A gap from dropping squares of the density: the π electrons of the molecule C=C(S)S with its C2–S4–H8 angle at 85°

The molecule C₂H₄S₂ (SMILES C=C(S)S, with its heavy atoms numbered from the left), with its C2–S4–H8 angle set to 85°. Bond lengths in Å: C1–C2 1.33. We keep 6 electrons in 4 localized RHF/cc-pVDZ orbitals, and freeze the other 42. Filled in the mean field: 1 = π(C1–C2), 2 = p(S4), 3 = p(S3). Empty: 4 = π*(C1–C2).
H = Σ h_pq E_pq + ½ Σ (pq|rs) (E_pq E_rs − δ_qr E_ps), where E_pq = a†_p↑ a_q↑ + a†_p↓ a_q↓. It is defined by these rounded integrals, in millihartree, with h_pq = h_qp and (pq|rs) = (qp|rs) = (rs|pq). Any others are small, and are set to zero.
h11 = −1759, h22 = −1648, h33 = −1642, h44 = −1464, h12 = −85, h13 = −86, h14 = 154, h23 = −18, h24 = 38, h34 = 38
(11|11) = 459, (11|22) = 225, (11|33) = 225, (11|44) = 456, (22|22) = 460, (22|33) = 173, (22|44) = 239, (33|33) = 460, (33|44) = 240, (44|44) = 483
(12|12) = 5, (13|13) = 5, (14|14) = 131, (24|24) = 15, (34|34) = 15
(11|14) = 1, (11|23) = 6, (11|24) = −38, (11|34) = −38, (22|12) = 9, (22|13) = 7, (22|14) = −39, (22|23) = −3, (22|24) = 39, (22|34) = −12, (33|12) = 7, (33|13) = 9, (33|14) = −39, (33|23) = −2, (33|24) = −12, (33|34) = 39, (44|12) = 3, (44|13) = 4, (44|14) = −18, (44|23) = 6, (44|24) = −39, (44|34) = −39
(12|13) = 3, (12|14) = −21, (12|24) = −1, (13|14) = −22, (13|34) = −1, (14|24) = −3, (14|34) = −3, (23|24) = −2, (23|34) = −2, (24|34) = 4

The aim is a proved window on the lowest singlet level, with a gap that comes from an operator below H whose levels can be written down. The exact low levels and their states were computed first, by diagonalization. No proof relies on them, but they were used to pose the problem, and help to choose where to start, which bounds to try or keep and when to stop. A ket such as |22ud⟩ is the normalized, spin-adapted configuration with those occupations n1, n2, …, where u and d are single electrons that raise and lower the running spin by ½ (Condon–Shortley phases, creators in orbital order). Numbers are shown rounded, so 0.00 need not be exactly zero, and bounds are rounded outwards. Any number whose inputs aren't all shown comes from unrounded values, and a list of the lowest or largest may stop within a tie.

Setting up
E₁ ≤ E₂ ≤ … are the levels of H on the 10 singlet configurations of 6 electrons.
Measure energies from ⟨2220|H|2220⟩ = 2h11 + 2h22 + 2h33 + (11|11) + (22|22) + (33|33) + 4(11|22) + 4(11|33) + 4(22|33) − 2(12|12) − 2(13|13) = −2·1759 − 2·1648 − 2·1642 + 459 + 460 + 460 + 4·225 + 4·225 + 4·173 − 2·5 − 2·5 = −6247. The mean field of |2220⟩, F_pq = h_pq + Σ_r n_r [(pq|rr) − ½(pr|rq)], has F11 = −410, F22 = −397, F33 = −391, F44 = 245, F12 = −62, F13 = −63 and F23 = −14, with the rest at most 1 in size.
The lowest diagonal energies:
  |2220⟩ at 0
  ⟨22ud|H|22ud⟩ = F44 − F33 − (33|44) + 2(34|34) = 245 + 391 − 240 + 2·15 = 426 (p(S3) → π*)
  ⟨2u2d|H|2u2d⟩ = F44 − F22 − (22|44) + 2(24|24) = 245 + 397 − 239 + 2·15 = 433 (p(S4) → π*)
  |u22d⟩ at 461, |0222⟩ at 690, |u2d2⟩ at 758

A trial state for E₁
Let ψ be the normalized lowest state in a trial space of selected configurations, with the mean μ (an upper bound), the residual r = (H − μ)ψ and the variance σ² = |r|². Select |2220⟩. Then μ = 0.0 and σ² = 17700. Adding a configuration f, with residual r and Δ = H_ff − μ, should lower μ by the second-order gain √(Δ²/4 + r²) − Δ/2 ≈ r²/Δ. Each addition cancels its share of σ², but brings new residuals.
Candidates to add:
  |0222⟩ (π² → π*²): r = 131, Δ = 690, gain 24, share 97%
Add it. Then μ = −24.0 and σ² = 1110. If the first level is E and the second is at least β > μ, then ⟨(H − E)(H − β)⟩ ≥ 0 gives Temple's bound E ≥ μ − σ²/(β − μ), whose last term is the loss.

Dropping every square
For any occupations ν, put ρ_pp = n_p − ν_p and, for p < q, ρ_pq = E_pq + E_qp. With a and b running over these pairs, H = c + Σ u_a ρ_a + W, where W = ½ Σ (a|b) ρ_a ρ_b and u_pq = h_pq + Σ_r [ν_r (pq|rr) − ½(pr|rq)]. Any part of W with a positive definite matrix is a sum of squares and can be dropped, as in Onsager's argument.
Take ν from |2220⟩, so that u_pq = F_pq + ½ Σ_r (ν_r − 1)(pr|rq):
  u11 = −410 + ½(459 + 5 + 5 − 131) = −241
  u22 = −397 + ½(5 + 460 − 15) = −172
  u33 = −391 + ½(5 + 460 − 15) = −166
  u44 = 245 + ½(131 + 15 + 15 − 483) = 84
  u24 = 0 + ½(−21 + 39 − 2 + 39) = 27.5
  u34 = 1 + ½(−22 − 2 + 39 + 39) = 28
  u12 = −56, u13 = −57, u14 = 9.5, u23 = −17
There W has the mean ½ Σ (pq|pq)⟨ρ_pq²⟩ = 131 + 15 + 15 = 161, so c = −161. The rounded matrix (a|b) is positive definite, by an exact check, once 1.5 is added to each (pq|pq) with p < q. As ρ_pq² ≤ 4, this shows that W ≥ −½·1.5·4·6 = −18. That leaves the one-electron operator 979 + Σ u_pq E_pq. Rotating the orbitals to diagonalize u turns its diagonal into −300.5, −152.4, −131.8 and 89.6. The lowest fillings in this sector:
  2220, one singlet: 979 − 2·300.46 − 2·152.37 − 2·131.77 = −190.2
  2211, one singlet: −190.2 + 131.8 + 89.6 = 31.2
  2121, one singlet: −190.2 + 152.4 + 89.6 = 51.8
So E₁ ≥ −191 and E₂ ≥ 31. With β = 31, E₁ ≥ −24.0 − 1110/55.0 = −44.2.

Keeping the Coulomb terms
For a diagonal bound, keep back C = ½κ Σ (pp|qq) ρ_pp ρ_qq − ½η Σ ρ_pp² from W, and borrow ½ε ρ_pq² for each p < q, with ε large enough that the rest is positive definite given Σ ρ_pp = 0. Since ρ_pq is at most m = 2 − |n_p + n_q − 2| in size, H is at least the diagonal B = c + Σ u_pp ρ_pp + C − Σ |u_pq| m − ½ε Σ m². Scan 21 pairs of κ and η. With β for level 2 of B, these rows have the best pair and some others:
  κ = 0 and η = 0: ε = 1.5, β = −84
  κ = 0.5 and η = 0: ε = 17, β = −84
  κ = 0.8 and η = 0: ε = 74, β = −307.5
  κ = 1 and η = 5: ε = 1262.5, β = −7291
  κ = 1 and η = 10: ε = 613, β = −3414
  κ = 1 and η = 20: ε = 290, β = −1516
  κ = 1 and η = 40: ε = 130.5, β = −639
With κ = 0 and η = 0, an exact check allows ε = 1.5, and B is lowest in this sector for these occupations:
  2220, one singlet: −161 + 0 + 0 − 130 − 9 = −300
  2211, one singlet: −161 + 250 + 0 − 167 − 6 = −84
  2121, one singlet: −161 + 256 + 0 − 165.5 − 6 = −76.5
So E₁ ≥ −300 and E₂ ≥ −84. With β = −84, which isn't above μ, there's no bound yet.

Giving the squares back to the lowest configurations
On |2220⟩, |22ud⟩, |2u2d⟩, |u22d⟩, |2202⟩, |2ud2⟩ and |2022⟩, B is −300, −84, −76.5, −29.5, 126, 136.5 and 141, whereas H_ff is 0, 426, 433, 461, 1285, 1006 and 1301. On the rest, B ≥ 183. Of six such sets of lowest configurations that were tried, this one best combines a wide gap with a small matrix.
Let i and j run over a model space, and on the span of the other configurations let H be at least a diagonal matrix with entries b_f > e. Completing the square in their amplitudes folds them into the effective Hamiltonian M_ij = H_ij − Σ_f H_if H_fj/(b_f − e) (Löwdin's partitioning). As H − e has no more negative eigenvalues than M − e, and M falls as e rises, level k is at least the lesser of e and M's k-th eigenvalue.
Fold into |2220⟩, |22ud⟩, |2u2d⟩, |u22d⟩, |2202⟩, |2ud2⟩ and |2022⟩, with b_f = B_f and e = 160. This e is a round value near the best one, which was found numerically. The largest terms:
  |u2d2⟩: couplings 4.2, −23, 0, −22, −86, 60, 0; H_ff = 758, b_f − e = 23.5
  |ud22⟩: couplings 4.2, 0, −23, −20, 0, 59, −88; H_ff = 766, b_f − e = 31
  |0222⟩: couplings 131, 31, 30, −25, 5, −4.2, 5; H_ff = 690, b_f − e = 75
Then:
  M11 = 0 − 131²/75 − 4.2²/23.5 − 4.2²/31 = −230
  M22 = 426 − 23²/23.5 − 31²/75 = 391
  M33 = 433 − 23²/31 − 30²/75 = 404
  M44 = 461 − 22²/23.5 − 20²/31 − 25²/75 = 419
  M56 = −6 + 86.3·60/23.5 + 5·4.2/75 = 215
M's lower triangle:
  |2220⟩: −230
  |22ud⟩: −49, 391
  |2u2d⟩: −49, 4, 404
  |u22d⟩: 53, 42, 48, 419
  |2202⟩: 22, −195, 1, −78, 968
  |2ud2⟩: −17, 85.5, 69.5, 93, 215, 740
  |2022⟩: 18, 1, −177, −53, −0.3, 163, 1053
Its lowest eigenvalues are −243, 260, 345, 375 and 749. So E₂ ≥ 160. With β = 160, E₁ ≥ −24.0 − 1110/184 = −30.1.
Keeping squares within bonds was also tried, and gives β = −44 (computed), so it isn't used.

Improving the trial state for E₁
Candidates to add:
  |2202⟩ (p(S3)² → π*²): r = 0.984·15 − 0.18·5 = 13.9, Δ = 1309, gain 0.15, share 17%
  |2u2d⟩: r = −0.1805·29.7 = −5.36, Δ = 457, gain 0.063, share 3%
  |2022⟩ (p(S4)² → π*²): r = 0.9836·15 − 0.18·5 = 13.85, Δ = 1325, gain 0.145, share 17%
  |u22d⟩: r = 0.18·25.5 + 0.984·1.4 = 6.0, Δ = 485, gain 0.074, share 3%
  |u2d2⟩ (π p(S3) → π*²): r = 0.18·73.5 + 0.984·4.2 = 17.4, Δ = 782, gain 0.39, share 27%
  |ud22⟩ (π p(S4) → π*²): r = 0.18·75 + 0.984·4.24 = 17.7, Δ = 790, gain 0.40, share 28%
Add all but |2u2d⟩ and |u22d⟩, the best four of these for the window. Then μ = −25.20 and σ² = 125. So E₁ ≥ −25.197 − 125/185 = −25.88. From here, aim for a window of at most 0.5 on E₁.
Candidates to add:
  |2u2d⟩: r = −3.65, Δ = 458, gain 0.029, share 11%
  |2ud2⟩: r = −7.46, Δ = 1031, gain 0.054, share 45%
  |u22d⟩: r = 7.04, Δ = 486, gain 0.10, share 40%
Add |2ud2⟩, the best one of these for the window. Then μ = −25.251 and σ² = 67.4. So E₁ ≥ −25.251 − 67.4/185 = −25.616. Instead, |2u2d⟩ gives μ = −25.2267, σ² = 114.3, E₁ ≥ −25.844; |u22d⟩ gives μ = −25.2994, σ² = 86.9, E₁ ≥ −25.769.

Result
The states that were shown but not kept give E₁ ≤ −25.299. So E₁ lies in [−25.616, −25.299], a window of 0.317. Diagonalization gives E₁ = −25.4166 and E₂ = 362 (computed).
Temple's loss with each β, for the states with σ² = 1110 and 67.4:
  no squares kept, β = 31: 20 and 1.2
  Coulomb terms, β = −84: no bound
  folding, β = 160: 6.0 and 0.36
  the exact E₂, β = 362: 2.9 and 0.17

A second case: one C–C π bond and one lone pair of the molecule C=C(S)S with its H5–C1–C2–S3 dihedral at 0°

The molecule C₂H₄S₂ (SMILES C=C(S)S, with its heavy atoms numbered from the left), with its H5–C1–C2–S3 dihedral at 0°. Bond lengths in Å: C1–C2 1.33. We keep 4 electrons in 3 atom-centred combinations of RHF/6-31G orbitals, and freeze the other 44. They are 1 = p(C1), 2 = p(C2), 3 = p(S4).
Now H has these integrals:
h11 = −1084, h22 = −1267, h33 = −1297, h12 = −151, h13 = 3, h23 = −85
(11|11) = 595, (11|22) = 330, (11|33) = 179, (22|22) = 632, (22|33) = 261, (33|33) = 476
(12|12) = 5, (23|23) = 2
(11|12) = −6, (11|13) = 3, (11|23) = −2, (22|12) = −10, (22|13) = 2, (22|23) = −5, (33|12) = −1, (33|13) = 1, (33|23) = 1

The aim is a proved window on the lowest singlet level, with a gap that comes from an operator below H whose levels can be written down. Again the exact levels and states were used to pose the problem, and help to choose where to start, which bounds to try or keep and when to stop.

Setting up
E₁ ≤ E₂ ≤ … are the levels of H on the 6 singlet configurations of 4 electrons.
Measure energies from ⟨ud2|H|ud2⟩ = h11 + h22 + 2h33 + (33|33) + (11|22) + 2(11|33) + 2(22|33) + (12|12) − (23|23) = −1084 − 1267 − 2·1297 + 476 + 330 + 2·179 + 2·261 + 5 − 2 = −3256. The mean field of |ud2⟩ has F11 = −101, F22 = −103.5, F33 = −382, F12 = −161 and F23 = −88.5, with the rest at most 7.5 in size.
The lowest diagonal energies:
  |ud2⟩ at 0
  ⟨022|H|022⟩ = F22 − F11 + ½(11|11) + ½(22|22) − (11|22) − (12|12) = −103.5 + 101 + ½·595 + ½·632 − 330 − 5 = 276 (p(C1) → p(C2))
  ⟨202|H|202⟩ = F11 − F22 + ½(11|11) + ½(22|22) − (11|22) − (12|12) = −101 + 103.5 + ½·595 + ½·632 − 330 − 5 = 281 (p(C2) → p(C1))
  |u2d⟩ at 327

A trial state for E₁
Select |ud2⟩. Then μ = 0.0 and σ² = 112000.
Candidates to add:
  |202⟩: r = −225, Δ = 281, gain 125, share 45%
  |u2d⟩: r = 91, Δ = 327, gain 24, share 7%
  |022⟩: r = −230.5, Δ = 276, gain 131, share 47%
Add |202⟩ and |022⟩, the best two of these for μ. Then μ = −210.1 and σ² = 9510.

Dropping every square
Take ν from |ud2⟩, so that u_pq = F_pq + ½ Σ_r (ν_r − 1)(pr|rq):
  u22 = −103.5 + ½(2) = −102.5
  u33 = −382 + ½(476) = −144
  u11 = −101, u12 = −161, u13 = 8, u23 = −88
There W has the mean ½ Σ (pq|pq)⟨ρ_pq²⟩ = 2·5 + ½·2 = 11, so c = −11. The rounded matrix (a|b) is positive definite, by an exact check, once 0.5 is added to each (pq|pq) with p < q. As ρ_pq² ≤ 4, this shows that W ≥ −½·0.5·4·3 = −3. That leaves the one-electron operator 477.5 + Σ u_pq E_pq. Rotating the orbitals to diagonalize u turns its diagonal into 80.6, −140.6 and −287.5. The lowest fillings in this sector:
  022, one singlet: 477.5 − 2·140.6 − 2·287.5 = −378.7
  112, one singlet: −378.7 + 80.6 + 140.6 = −157.5
  121, one singlet: −378.7 + 80.6 + 287.5 = −10.6
So E₁ ≥ −379 and E₂ ≥ −158. With β = −158, E₁ ≥ −210.1 − 9510/52.1 = −393.

Keeping squares within bonds
To keep more, split the orbitals into pieces, and keep back from W some squares within single pieces. Borrow ½ε ρ_pq² for each pair across pieces, with ε the least whole number that makes the rest positive definite given Σ ρ_pp = 0. For such a pair u ρ_pq − ½ε ρ_pq² ≥ −(|u| + ε) m, where m can be n_p + n_q, 2 or 4 − n_p − n_q, and we take these for ν_p + ν_q below, at and above 2. What remains is a sum of independent pieces, whose levels add.
The pieces are (1,2) and orbital 3. With nothing kept, ε = 1 and level 2 is β = −281, with three electrons in (1,2) and one electron in orbital 3. Each round scans a grid of multiples for each square, and a grid of changes to all of them at once. Each row is the best of one scan.
Changing these multiples of squares, with any others as they were (a negative one is borrowed):
  65(ρ22 − ρ11)²: ε = 1, β = −216
  150(ρ11 + ρ22)²: ε = 1, β = −131
  60(ρ22 − ρ11)² and 50(ρ11 + ρ22)²: ε = 1, β = −171
Keep 150(ρ11 + ρ22)². Level 2 then has three electrons in (1,2) and one electron in orbital 3.
Changing these multiples of squares:
  65(ρ22 − ρ11)²: ε = 1, β = −66
  100(ρ11 + ρ22)²: ε = 1, β = −181
  60(ρ22 − ρ11)² and 200(ρ11 + ρ22)²: ε = 1, β = −21
Keep 60(ρ22 − ρ11)² and 200(ρ11 + ρ22)². Level 2 then has three electrons in (1,2) and one electron in orbital 3. Another round finds nothing worth keeping.
Keeping 60(ρ22 − ρ11)² + 200(ρ11 + ρ22)², an exact check allows ε = 1. The pairs across pieces take c to −109 and the u_pp to −92, −13.5 and −46. Each piece's levels, for 0, 1, 2, … electrons:
  (1,2): 905.5; 147, 478; singlets −228, 227, 481 and triplet 0; 42, 373; 694.5
  orbital 3: 92; 46; 0
The lowest sums that can be a singlet:
  nothing excited: −109 − 228 + 0 = −337.0
  three electrons in (1,2) and one electron in orbital 3: −109 + 41.5 + 46 = −21.5
  the second singlet of (1,2): −109 + 226.9 + 0 = 117.9
So E₁ ≥ −337 and E₂ ≥ −22. With β = −22, E₁ ≥ −210.1 − 9510/188 = −261.
Keeping the Coulomb terms was also tried, and gives β = −244 in the best try (computed), so it isn't used. Treating the lowest few configurations exactly was also tried, and gives β = 9 in the best try (computed), but the simpler bounds above are kept.

Improving the trial state for E₁
Candidates to add:
  |2ud⟩ (p(S4) → p(C1)): r = −0.3794·124.5 − 0.84·9 = −54.8, Δ = 605, gain 4.9, share 32%
  |u2d⟩ (p(S4) → p(C2)): r = 0.84·91 + 0.39·11 = 80.7, Δ = 537, gain 12, share 68%
Add both. Then μ = −232.78 and σ² = 398. So E₁ ≥ −232.778 − 398/211 = −234.67.

Result
So E₁ lies in [−234.67, −232.77], a window of 1.9. Diagonalization gives E₁ = −233.086 and E₂ = 171 (computed).
Temple's loss with each β, for the states with σ² = 9510 and 398:
  no squares kept, β = −158: 180 and 5.3
  squares within bonds, β = −22: 51 and 1.9
  the exact E₂, β = 171: 25 and 0.99